Weighted cluster bounds for the Hubbard model on a chain with triangles, four-rings, hexagons and four sites per cell at n = 3/2

Spin-½ electrons move on an infinite one-dimensional lattice with sites A, B, C and D in each cell. Each cell's bonds, with the far end's cell offset in brackets, are of five types:
  α: A–C
  β: B–C, C–D
  γ: B–D
  δ: A–A(1)
  ζ: B–B(1), D–D(1)
Coordination numbers are 3 for A and C, and 4 for B and D.

  H = −Σ_bonds t T_ij + Σ_sites U d_i,

with T_ij = Σ_σ (c†_iσ c_jσ + h.c.), n_i = n_i↑ + n_i↓ and d_i = n_i↑ n_i↓. Here t = 1 and U = 4. There are n = 3/2 electrons per site, or 6 per cell, and e is the ground-state energy per site. How well do clusters of 2 to 8 sites, and stars, bound e from below?

Bounds are rounded outwards (lower ones down, upper ones up), and levels are rounded down unless marked “about”. Unless stated otherwise, gaps and percentages come from the printed numbers.

Single bonds. Sharing each site's terms equally among its bonds writes H − μ Σ n_i, with μ = 6.5, as a sum of two-site operators h.
  α, 1 per cell (1 = A, 2 = C): h = −T_12 + (4/3)(d_1 + d_2) − (13/6)(n_1 + n_2). With N = 0 to 4 electrons the lowest levels are 0, −19/6, −11/3 − (2/3)√10 ≥ −5.7749, −37/6 and −6.
  β, 2 per cell (1 = B, 2 = C): h = −T_12 + d_1 + (4/3) d_2 − 1.625 n_1 − (13/6) n_2. The levels are 0, −91/48 − (1/48)√2473 ≥ −2.9319, −5.3107, −217/48 − (1/48)√2329 ≥ −5.5263 and −5.25.
  γ, 1 per cell (1 = B, 2 = D): h = −T_12 + (d_1 + d_2) − 1.625(n_1 + n_2). The levels are 0, −2.625, −2.75 − 0.5√17 ≥ −4.8116, −4.875 and −4.5.
  δ, 1 per cell (1 = A, 2 = A): the same h as α.
  ζ, 2 per cell (1 = B, 2 = B): the same h as γ.
A cell has ⟨Σ n_i⟩ = 6, so e ≥ [−6.1667 + 2 × (−5.5263) − 4.875 − 6.1667 + 2 × (−4.875) + 6.5 × 6]/4 ≥ 0.2472.

Stars. Give each site its own terms, with μ = 4.5, and half of each of its bonds. Its neighbours then enter through a single orbital 2, with hopping ½√(Σt²).
  A: Σt² = 3 × 1², so h = −√0.75 T_12 + 4 d_1 − 4.5 n_1, with lowest levels 0, −2.25 − 0.25√93 ≥ −4.6610, −6.1042, −4.75 − 0.25√13 ≥ −5.6514 and −5 for N = 0 to 4.
  B and D: Σt² = 4 × 1², so h = −T_12 + 4 d_1 − 4.5 n_1, with lowest levels 0, −2.25 − 0.25√97 ≥ −4.7123, −6.3253, −4.75 − 0.25√17 ≥ −5.7808 and −5 for N = 0 to 4.
  C: Σt² = 3 × 1², so h = −√0.75 T_12 + 4 d_1 − 4.5 n_1, with lowest levels 0, −2.25 − 0.25√93 ≥ −4.6610, −6.1042, −4.75 − 0.25√13 ≥ −5.6514 and −5 for N = 0 to 4.
So e ≥ [−6.1042 + 2 × (−6.3253) − 6.1042 + 4.5 × 6]/4 ≥ 0.5352.

Upper bounds come from trial states. Uncorrelated sites, filled at random so as to minimize just the on-site terms, have energy 2. A Hartree–Fock state (local spins up to 0.22, a net spin of 0.04 per site) gives e ≤ 1.1051. Matrix-product states of bond dimension 16, 40 and 100 give e ≤ 1.1034, 1.0661 and 1.0483. A gap is the distance from a lower bound to 1.0483, relative to the energy 2 − 1.0483 = 0.9517 gained over the uncorrelated sites.

Anderson's clusters. Averaging a ground state over the lattice's symmetries keeps its energy and gives equivalent terms equal means. The equivalent sites are B ~ D. So if a cluster operator h has the same total coefficient, for each type of term, as one cell of H − μ Σ n_i, then 4e − 6μ = ⟨h⟩, which is at least the lowest level λ of h over all sectors of particle number and Sᶻ. Each bound has its own best μ, and a cluster's means refer to a mixture of the lowest states of h with the right density. Several clusters (I, II, …) may share h, and then their λ add. In equal sharing, each of them counts once for every symmetric copy that it has per cell. The table gives the lower bound on e when each total is shared equally, and when the shares are optimized. Sites are named by position, so B1 is site B of cell 1.
row | sites | shape | bonds | largest sector | equal weights | optimized | gap | seconds
(a) | B0 C0 D0; A0 C0 A1; B0 C0 B1 | triangle; path; path | 2β 1γ; 1α 1δ; 1β 1ζ | 9 | 0.4133 | 0.6885 | 38% | 0.2
(b) | A0 B0 C0 D0; B0 C0 D0 B1; A0 B0 C0 A1 | triangle, one dangling site; triangle, one dangling site; path | 1α 2β 1γ; 2β 1γ 1ζ; 1α 1β 1δ | 36 | 0.3971 | 0.7361 | 33% | 0.4
(c) | A0 B0 C0 D0; A0 A1 C1 A2; B0 C0 D0 B1 | triangle, one dangling site; star; triangle, one dangling site | 1α 2β 1γ; 1α 2δ; 2β 1γ 1ζ | 36 | 0.5115 | 0.7420 | 32% | 0.5
(d) | A0 B0 C0 D0 A1; B0 C0 D0 B1 D1 | triangle, two dangling sites; triangle, 4-ring | 1α 2β 1γ 1δ; 2β 2γ 2ζ | 100 | 0.5911 | 0.7492 | 31% | 0.3
(e) | A0 B0 C0 D0 B1; A0 B0 C0 D0 A1 | triangle, two dangling sites; triangle, two dangling sites | 1α 2β 1γ 1ζ; 1α 2β 1γ 1δ | 100 | 0.4783 | 0.7408 | 32% | 0.4
(f) | A0 B0 C0 D0 A1 B1 | triangle, three dangling sites | 1α 2β 1γ 1δ 1ζ | 400 | 0.6628 | 0.7515 | 31% | 0.3
(g) | A0 B0 C0 D0 A1 B1 D1 | triangle, 4-ring, two dangling sites | 1α 2β 2γ 1δ 2ζ | 1225 | 0.7250 | 0.7623 | 30% | 0.9
(h) | A0 B0 A1 B1 C1 D1 B2 | triangle, four dangling sites | 1α 2β 1γ 1δ 2ζ | 1225 | 0.6812 | 0.7733 | 29% | 0.9
(i) | A0 B0 C0 D0 A1 B1 C1 D1 | two triangles, 4-ring, two 6-rings | 2α 4β 2γ 1δ 2ζ | 4900 | 0.7664 | 0.7664 | 30% | 2
(j) | A0 B0 A1 B1 C1 D1 A2 B2 | triangle, five dangling sites | 1α 2β 1γ 2δ 2ζ | 4900 | 0.6478 | 0.7898 | 27% | 4
With equal weights (b), (e) and (j) each lose to some smaller cluster. Optimized, (h) with 7 sites beats every equal-weight row. At equal size, optimized (h) beats (g) and (j) beats (i) despite having fewer bonds.

Number the sites as listed, from 1. Row (a) has bonds β 12 23, γ 13 in I, α 12, δ 13 in II and β 12, ζ 13 in III. Its optimized weights, at μ = 5.69, round to
  h on I = −1.91(T_12 + T_23)/2 − T_13 − 2(n_1 + n_3)/2 − 0.91 n_2.
  h on II = −T_12 − T_13 + 2.67 d_1 + 1.33 d_3 + 4.06 d_2 − 3.77 n_1 − 1.92 n_3 − 4.8 n_2.
  h on III = −0.09 T_12 − 2 T_13 + 4.31 d_1 + 3.69 d_3 − 0.06 d_2 − 5 n_1 − 4.38 n_3 + 0.02 n_2.
With 0, 1, 2, … electrons the lowest levels are about 0.00, −2.91, −5.823, −5.823, −5.823, −5.821, −5.820 on I; 0.00, −5.49, −9.90, −12.26, −13.475, −13.471, −12.92 on II; 0.00, −6.71, −11.86, −12.087, −12.091, −12.093, −10.78 on III. The proved minima give e ≥ [−5.8228 − 13.4747 − 12.0930 + 5.69 × 6]/4 ≥ 0.6873. A separate certificate, not shown, has less rounded coefficients, and its own minima over all particle numbers give 0.6885.

Row (d) has bonds α 13, β 23 34, γ 24, δ 15 in I and β 12 23, γ 13 45, ζ 14 35 in II. Its optimized weights, at μ = 5.77, round to
  h on I = −T_13 − 0.44(T_23 + T_34)/2 − 0.16 T_24 − T_15 + 2.7 d_1 + 1.3 d_5 + 3.8 d_3 − 3.84 n_1 − 1.93 n_5 − 0.33(n_2 + n_4)/2 − 4.88 n_3.
  h on II = −1.56(T_12 + T_23)/2 − 0.82 T_13 − 0.02 T_45 − 2(T_14 + T_35)/2 + 5.29(d_1 + d_3)/2 + 2.71(d_4 + d_5)/2 + 0.2 d_2 − 7.39(n_1 + n_3)/2 − 3.82(n_4 + n_5)/2 − 0.89 n_2.
The levels are about 0.00, −5.58, −10.08, −12.49, −13.94, −14.30, −14.621, −14.626, −14.631, −14.630, −14.16 on I; 0.00, −5.12, −9.57, −12.33, −14.78, −16.03, −16.958, −16.998, −16.996, −16.63, −16.00 on II. The proved minima give e ≥ [−14.6306 − 16.9982 + 5.77 × 6]/4 = 0.7478. A separate certificate with less rounded coefficients gives 0.7492.

Row (f) has bonds α 13, β 23 34, γ 24, δ 15, ζ 26. Its optimized weights, at μ = 5.75, round to
  h = −T_13 − 1.07 T_23 − 0.93 T_34 − T_24 − T_15 − 2 T_26 + 2.8 d_1 + 1.2 d_5 + 4.77 d_2 + 0.4 d_4 + 2.83 d_6 + 4 d_3 − 3.91 n_1 − 1.84 n_5 − 6.47 n_2 − 1.12 n_4 − 3.91 n_6 − 5.75 n_3.
The levels are about 0.00, −8.22, −15.20, −20.22, −24.76, −27.46, −29.84, −30.77, −31.496, −31.495, −31.448, −30.99, −30.00. The proved minimum gives e ≥ [−31.4965 + 5.75 × 6]/4 ≥ 0.7508. A separate certificate with less rounded coefficients gives 0.7515.

Row (j) has bonds α 35, β 45 56, γ 46, δ 13 37, ζ 24 48. In its certificate, at μ = 4.91, h is the sum over rows of the coefficient times the average of the operators.
operators | equal share | mean at equal shares (uncertified) | optimized coefficient, rounded
T_ij on β bonds, total −2:
  T_45 | 1/2 | 0.42 | −1.18
  T_56 | 1/2 | 0.42 | −0.82
d_i on A, total 4:
  d_1, d_7 | 2/3 | 0.73 | 0.89
  d_3 | 1/3 | 0.31 | 3.11
d_i on B and D, total 8:
  d_2, d_8 | 1/2 | 0.61 | 2.28
  d_4 | 1/4 | 0.27 | 4.85
  d_6 | 1/4 | 0.53 | 0.87
n_i on A, total −4.91:
  n_1, n_7 | 2/3 | 1.73 | −0.86
  n_3 | 1/3 | 1.19 | −4.05
n_i on B and D, total −9.82:
  n_2, n_8 | 1/2 | 1.59 | −2.49
  n_4 | 1/4 | 1.12 | −6.2
  n_6 | 1/4 | 1.51 | −1.13
The terms that leave no choice add −T_35 − T_46 − (T_13 + T_37)/2 − 2(T_24 + T_48)/2 + 4 d_5 − 4.91 n_5.
The levels are about 0.00, −7.47, −13.61, −17.82, −20.96, −22.54, −23.90, −24.95, −25.39, −25.78, −26.16, −26.288, −26.301, −25.88, −25.29, −24.49, −23.28. The proved minimum gives e ≥ [−26.3007 + 4.91 × 6]/4 ≥ 0.7898. Equal weights let ⟨n_1⟩ exceed ⟨n_3⟩ by 0.54, and the optimum brings both to about 1.56.

Reweighting (j) gains 0.1420, or 35% of its gap at equal weights. By the unrounded bounds of separate runs, reweighting only n_i gives 83% of that gain, only d_i gives 69% and only T_ij gives under 1%. Reweighting all but n_i gives 71%, all but d_i gives 87% and all but T_ij gives 95%.

The gap 0.2585 of (j) splits among the terms of H by the difference of their uncertified means:
term | coefficient per site | mean in the bound | in the best trial state | part of the gap
T_ij on α bonds | −0.25 | 0.81278 | 0.84023 | −0.0069
T_ij on β bonds | −0.5 | 0.41188 | 0.41156 | 0.0002
T_ij on γ bonds | −0.25 | 0.69073 | 0.62894 | 0.0154
T_ij on δ bonds | −0.25 | 0.84648 | 0.56137 | 0.0713
T_ij on ζ bonds | −0.5 | 1.05565 | 0.65991 | 0.1979
d_i on A | 1 | 0.57794 | 0.54760 | −0.0303
d_i on B and D | 2 | 0.48253 | 0.49947 | 0.0339
d_i on C | 1 | 0.56811 | 0.54506 | −0.0231
These approximate parts add up to 0.2584.

Result: 0.7898 ≤ e ≤ 1.0483, a gap of 27%. The lower bound comes from row (j), as worked above. The best mean-field energy found, 1.1051, is too high by 0.0568 to 0.3153.